Free energy of the Ising model with couplings of both signs on the triakis triangular lattice with two types of bond

The infinite triakis triangular lattice has sites A, B and C in each cell (x,y). With a bare letter meaning cell 0, the bonds of type 1 are the translates of A–B, A–B(−1,0), A–B(0,−1), B–B(1,0), B–B(0,1) and B–B(1,−1); those of type 2 are the translates of B–C, B–C(−1,0) and B–C(0,−1). Each site has a spin + or −, and δᵢⱼ is 1 for equal spins and 0 otherwise. The Boltzmann weight has a factor (3/4)^δᵢⱼ for each bond of type 1 and (6/5)^δᵢⱼ for each bond of type 2. Up to a shift of the energy's zero, that is H = −ΣJσᵢσⱼ with βJ₁ = −0.144 and βJ₂ = 0.091. Z sums these weights on a box of N sites with free boundaries. Bound p = lim (ln Z)/N, which is −βf per site.

Bounds are rounded outwards (lower ones down, upper ones up). Gaps and percentages come from the printed numbers.

The best product state found is uniform. By Gibbs–Bogoliubov, p is at least any state's entropy plus its mean log weight, here ln 2 + ln(3/4) + (1/2) ln(6/5), so p ≥ 0.4966.

Order the sites by y, then x, then letter, and write the weight as a product of one factor W per site, which depends on that site and on a few earlier ones, its shield. Summing over the last site turns its W into a number R(shield), and so on backwards, so each site multiplies Z by between min R and max R. Moving a positive factor from some sites in one W to their translates in another leaves p unchanged, and can make R more even. Each site is numbered 0, and its shield 1, 2, … is the first k of its list, but always includes those before the semicolon, with which it interacts.
A: B(−1,0), B(0,−1); B(1,−1), C(−1,0), C(0,−1), B(2,−1), C(1,−1), B(3,−1), B(−2,0), C(2,−1), C(−2,0)
B: A, C(−1,0), B(−1,0), B(1,−1), C(0,−1), B(0,−1); B(2,−1), C(1,−1), B(3,−1), B(−2,0), C(2,−1)
C: B; B(2,−1), B(1,−1), C(1,−1), B(3,−1), B(−1,0), C(2,−1), C(−1,0), B(4,−1), B(−2,0), C(3,−1)
Shield states are listed up to reversing all spins.

With nothing moved, only the sites that interact with site 0 matter.
A: W = (3/4)^(δ₀₁ + δ₀₂), so R(++) = 9/16 + 1 = 25/16, R(+−) = 2×3/4 = 3/2.
B: W = (3/4)^(δ₀₁ + δ₀₃ + δ₀₄ + δ₀₆) · (6/5)^(δ₀₂ + δ₀₅). The 32 sums run from R(+++−−−) = 2×0.675 = 1.350 to R(+−++−+) = 0.316 + 1.440 = 1.756.
C: W = (6/5)^δ₀₁, and R = 6/5 + 1 = 11/5 always.
Hence, rounding outwards, 3/2 × 1.350 × 11/5 ≤ e^(3p) ≤ 25/16 × 1.757 × 11/5, and 0.498 ≤ p ≤ 0.600.

At k = 1, move factors from 1,2 of A to 0,4 of B; 1,6 of B to 0,2 of A; 3,6 of B to 0,4 of B; 4,5 of B to 0,2 of B; 4,6 of B to 0,3 of B and 2,3 of B to 0,1 of C.
A: W = (3/4)^(δ₀₁ + δ₀₂) · (27/28)^δ₁₂ · (24/23)^δ₀₂, so R(++) = 0.566 + 0.964 = 1.530, R(+−) = 0.750 + 0.783 = 1.533.
B: W = (3/4)^(δ₀₁ + δ₀₃ + δ₀₄ + δ₀₆) · (6/5)^(δ₀₂ + δ₀₅) · (28/27)^δ₀₄ · (23/24)^δ₁₆ · (20/19)^(δ₀₃ + δ₀₄ − δ₃₆ − δ₄₆) · (24/25)^(δ₀₂ − δ₄₅) · (32/31)^δ₂₃. The 32 sums run from R(+−+−++) = 0.485 + 0.859 = 1.344 to R(+++++−) = 0.721 + 0.806 = 1.527.
C: W = (6/5)^δ₀₁ · (31/32)^δ₀₁, and R = 93/80 + 1 = 173/80 always.
Hence, rounding outwards, 1.530 × 1.343 × 173/80 ≤ e^(3p) ≤ 1.533 × 1.528 × 173/80, and 0.497 ≤ p ≤ 0.541.

Next, arbitrary moved factors are optimized for each side separately, the lower one by a local search. The upper bound is then the Markov entropy decomposition, which replaces the entropy per site by that of a site given its shield. Gaps are relative to Δ = p − 0.4966, the gain over uniformly random states, which is 0.0200 at the midpoint of the best bounds.
k | shield states | p ≥ | p ≤ | gap/Δ | time
1 | 35 | 0.505 | 0.529 | 120% | 0.1 s
2 | 36 | 0.505 | 0.528 | 115% | 0.1 s
3 | 40 | 0.507 | 0.528 | 105% | 0.1 s
4 | 48 | 0.509 | 0.524 | 75% | 0.1 s
5 | 64 | 0.5130 | 0.5202 | 36% | 0.1 s
7 | 192 | 0.5136 | 0.5196 | 30% | 0.2 s
9 | 768 | 0.5159 | 0.5174 | 7.5% | 1 s
11 | 3,072 | 0.51630 | 0.51697 | 3.4% | 20 s

Adding C(0,−1) for A and B(3,−1) for C at k = 5 divides the gap by 2.1, while adding B(2,−1) for C at k = 2 removes 4.2% of it. The Bethe approximation, 0.5214, lies 22% of Δ above the best upper bound. At k = 7, the upper bound is 0.600 with nothing moved, no better with one-site factors, 0.5198 with pairs, no better with triples and 0.5196 with four-site factors, as with all factors.

The local distribution that attains the k = 11 upper bound has, uncertified, ⟨δᵢⱼ⟩ = 0.448 on type 1 and ⟨δᵢⱼ⟩ = 0.538 on type 2, against 0.500 and 0.500 in the product state. With the weight (6/5)^(δᵢⱼ) changed to w^(δᵢⱼ), w = 12/11 gives p ≤ 0.46660 and w = 33/25 gives p ≤ 0.56910. As p is convex in ln w, with slope ⟨δᵢⱼ⟩ on type 2, chords to p ≥ 0.51630 prove 0.521 ≤ ⟨δᵢⱼ⟩ ≤ 0.554, averaged over bonds of type 2.